Free energy of the spin-½ transverse-field Ising antiferromagnet on the medial martini lattice at T = 3

The infinite medial martini lattice has sites A to F in each cell (x,y). The bonds are A–B, A–C, A–E(1,−1), A–F(0,−1), B–C, B–D, B–E, C–D, C–F, D–E, D–F, E–F(−1,0) and their translates, where a bare letter means cell 0. Each site has Pauli matrices X, Y, Z, and H is the sum of XᵢXⱼ over bonds and −(1/2) Zᵢ over sites. Bound f = −T ln tr e^(−H/T) per site.

Bounds are rounded outwards (lower ones down, upper ones up). Gaps and their scale Δ come from the printed numbers, and Δ is rounded up.

Cover the lattice with copies of a tile of N sites. The product of their Gibbs states gives Nf ≤ −T ln tr e^(−H_tile/T) + ⟨cut bonds⟩ (Gibbs–Bogoliubov).

The tile 1 = A, 2 = B, 3 = C, 4 = D, 5 = E, 6 = F has the trace e^(1.65) + 2e^(1.52) + e^(1.46) + 2e^(1.30) + e^(1.28) + … ≈ 100.9, and the cut bonds average zero, so f ≤ −2.3070.

Now order the sites by y, then x, then letter. Give each a shield, a few earlier sites, and let h be its bonds to earlier sites plus its field. By strong subadditivity, f is at least the mean over sites of ⟨h⟩ − T[S(site and shield) − S(shield)]. Each term alone is at least −T ln λmax(R), where R is e^(−h/T) traced over the site.
A has the earlier neighbours E(1,−1), F(0,−1), and R has eigenvalues 2.028 (×2), 2.491 (×2). Its shield then grows by F(−1,0), E(2,−1).
B has the earlier neighbour A, and R = 2.141. Its shield then grows by F(−1,0), E(2,−1), F(1,−1).
C has the earlier neighbours B, A, and R has eigenvalues 2.028 (×2), 2.491 (×2). Its shield then grows by F(−1,0), E(2,−1).
D has the earlier neighbours C, B, and R has eigenvalues 2.028 (×2), 2.491 (×2). Its shield then grows by F(−1,0), E(2,−1).
E has the earlier neighbours D, B, F(−1,0), and R has eigenvalues 2.141 (×6), 3.119 (×2). Its shield then grows by E(−1,0).
F has the earlier neighbours D, C, and R has eigenvalues 2.028 (×2), 2.491 (×2). Its shield then grows by E(2,−1), F(1,−1).
So −(1/2) ln(2.491 × 2.141 × 2.491 × 2.491 × 3.119 × 2.491) gives f ≥ −2.78. The Markov entropy decomposition instead minimizes that mean over density matrices that agree wherever their images under H's symmetries overlap, with shields grown to k sites. Its gap to the best tiling's f ≤ −2.3070 is given relative to Δ = 0.292, the most that the best lower bound lets f lie below −T ln 2.
k | unknown averages | f ≥ | gap/Δ | time
1 | 70 | −2.3856 | 27% | 0.3 s
2 | 80 | −2.3856 | 27% | 0.2 s
3 | 280 | −2.3720 | 22% | 0.5 s
4 | 1274 | −2.3714 | 22% | 4 s

These are some uncertified averages in the density matrices that attain those bounds, with a dash where none of them holds the sites.
average | k = 1 | k = 2 | k = 4
⟨XX⟩ on A, B | −0.239 | −0.239 | −0.238
⟨XX⟩ on A, E(1,−1) | −0.251 | −0.250 | −0.224
⟨XX⟩ on B, C | −0.174 | −0.174 | −0.174
⟨Z⟩ on A | 0.149 | 0.149 | 0.149
⟨Z⟩ on B | 0.151 | 0.150 | 0.151
⟨XX⟩ on B, F(−1,0) | 0.410 | 0.134 | 0.068
⟨XX⟩ on A, F(−1,0) | – | −0.555 | −0.075
⟨XX⟩ on D, F(−1,0) | 0.410 | 0.686 | 0.047

With translations as the only lattice symmetry, k = 2 gives −2.3973. For comparison, the high-temperature series −T ln 2 − (9/8)T⁻¹ + (5/6)T⁻² − (31/192)T⁻³ is no bound. It is set beside the bounds on f here.
T | k = 2 ≥ | tiles ≤ | series
12 | −8.413 | −8.386 | −8.406
6 | −4.336 | −4.287 | −4.324
3 | −2.386 | −2.307 | −2.368
3/2 | −1.512 | −1.402 | −1.467
3/4 | −1.150 | −1.019 | −0.921